The N1–N2 spin correlation in 1H-1,2,3-triazole from density matrices under an energy cap

1H-1,2,3-Triazole, C₂H₃N₃, is the planar ring NH–N–N–CH–CH, numbered 1 to 5 in that order. The ring atoms lie on a circle in the yz plane, with z pointing from its centre to N1 and numbers increasing from +z towards +y, and outside bonds are radial. It has N1–N2 = 1.34, N2–N3 = 1.29, N3–C4 = 1.36, C4–C5 = 1.38, C5–N1 = 1.35, N–H = 1.01 and C–H = 1.09 Å. Ĥ is the Coulomb Hamiltonian of 6 π electrons (30 more are frozen) in 5 orbitals: π₁² π₂² π₃² of Hartree–Fock (RHF) in cc-pVDZ, and the 2 virtual π combinations closest to the STO-3G space. Its rounded integrals define a finite-basis problem, not the continuum one. Energies are in mEh, with totals counted from E(RHF) = −240.786 Eh. The Fock levels are π₁ −641 (38% on N1), π₂ −422 (41% on N3), π₃ −357 (36% on C4), π₄ 228 (37% on N2) and π₅ 318 (45% on C4). Percentages are uncertified weights of orbitals on atoms and, below, of vectors in excitations i → a of the RHF determinant (only the largest are listed).

ψ is the lowest of 50 ¹A′ states (in Cs), and A is the N1–N2 spin correlation, the scalar product of the π spins on the two atoms. Operators are projected on these states. Atomic orbitals are the valence STO-3G functions, projected on the active orbitals and Löwdin-orthogonalized. Enclose ⟨A⟩ in ψ by semidefinite programs over the 190 elements of the one- and two-electron density matrices, given the electron number N, the spin S and an upper bound U on the energy. Bounds are rounded outwards. Widths are taken from the printed bounds; other table entries, intermediate steps and diagnostics use unrounded values.

On the ¹A′ states, verified factorizations give A₋ = −0.75 ≤ A ≤ A₊ = 0.25. Every state has ⟨O†O⟩ ≥ 0 for O ~ aa (D), a†a† (Q) and a†a (G), and ⟨O†O + OO†⟩ ≥ 0 for aaa (T1) and a†aa (T2). For O ~ a†a that keep its spin and spatial symmetry, the eigenstate ψ also obeys 10 Brillouin equations ⟨[Ĥ, O]⟩ = 0 (B) and, being the lowest, stability, ⟨[O†, [Ĥ, O]]⟩ ≥ 0 (St). So ⟨A⟩ lies between the extremes of A over all density matrices that pass these tests and have ⟨Ĥ⟩ ≤ U; no gap is needed. With U = −56.63, from full CI, verified dual solutions give these intervals, whose widths are in units of 0.0154, the distance from RHF's −0.0949 to the uncertified true −0.1103:
conditions | largest block | seconds | energy ≥ | ⟨A⟩ | width
D and occupations ≤ 2 | 15 | 0.21 | −1228 | [−2.26, 1.30] | 230
DQ | 15 | 0.27 | −113 | [−0.40, 0.03] | 28
DQG | 25 | 0.50 | −60.6 | [−0.17, −0.06] | 7.1
DQG + B | 25 | 0.54 | −60.6 | [−0.157, −0.070] | 5.6
DQG + T1 + T2 | 125 | 5.2 | −56.656 | [−0.1144, −0.1063] | 0.53
DQG + T1 + T2 + B | 125 | 4.9 | −56.656 | [−0.1134, −0.1072] | 0.40

B removes 21% of the DQG width. It cannot raise the energy bound, since the relaxed set is closed under orbital rotations. T1 and T2 take the distance from that bound to U from 3.97 to 0.026, for which a square-root law predicts a width of 0.11×√(0.026/3.97) ≈ 0.0089; it is 0.0081. Keeping occupations between 0 and 2, DQG + B gives [−0.17, −0.06] without D, [−0.25, −0.03] without Q and [−0.33, 0.02] without G.

On states of this N and S, with the squares O†O sorted by O's spin, the DQG certificates read, with rounded multipliers, A + 0.17 ⪰ 0.00774(U − Ĥ) + squares, whose mean in ψ includes 29% from singlet G, 23% from singlet Q and 21% from triplet G; and −0.06 − A ⪰ 0.00550(U − Ĥ) + squares, whose mean in ψ includes 31% from singlet G, 28% from triplet G and 15% from singlet Q. DQG's extreme one-electron density matrices (uncertified) differ most in:
element | at the minimum | in ψ | at the maximum
π₂–π₄ | −0.077 | 0.002 | 0.077
π₁–π₅ | −0.025 | 0.0005 | 0.037
π₃–π₅ | 0.027 | 0.002 | −0.031
π₃–π₄ | 0.039 | 0.015 | −0.007
The minimum has |⟨[Ĥ, O]⟩| = 61 for the rotation of π₂ into π₄, and a violated doublet T2 condition, led by a†(π₄) a(π₅) a(π₂). The maximum has |⟨[Ĥ, O]⟩| = 60 for the rotation of π₂ into π₄, and a violated doublet T2 condition, led by a†(π₂) a(π₃) a(π₅).

Looser caps give these intervals, beside the extremes over genuine states under the same cap:
cap U | all ¹A′ states (uncertified) | DQG | DQG + B | DQG + B + St
none | – | [A₋, A₊] | [A₋, A₊] | [−0.75, A₊]
0 (RHF) | [−0.34, 0.03] | [−0.36, 0.04] | [−0.30, 0.03] | [−0.30, 0.02]
−55.1 (CISD) | [−0.143, −0.080] | [−0.18, −0.05] | [−0.17, −0.06] | [−0.17, −0.06]
−56.63 (full CI) | [−0.1122, −0.1083] | [−0.17, −0.06] | [−0.157, −0.070] | [−0.157, −0.070]

The RHF value, −0.09486, is first excluded by DQG + T1 + T2, and DQG + T1 + T2 + B proves that correlation in this space lowers ⟨A⟩ by 0.0123 to 0.0186. ⟨A⟩ is negative, as DQG is the first to prove.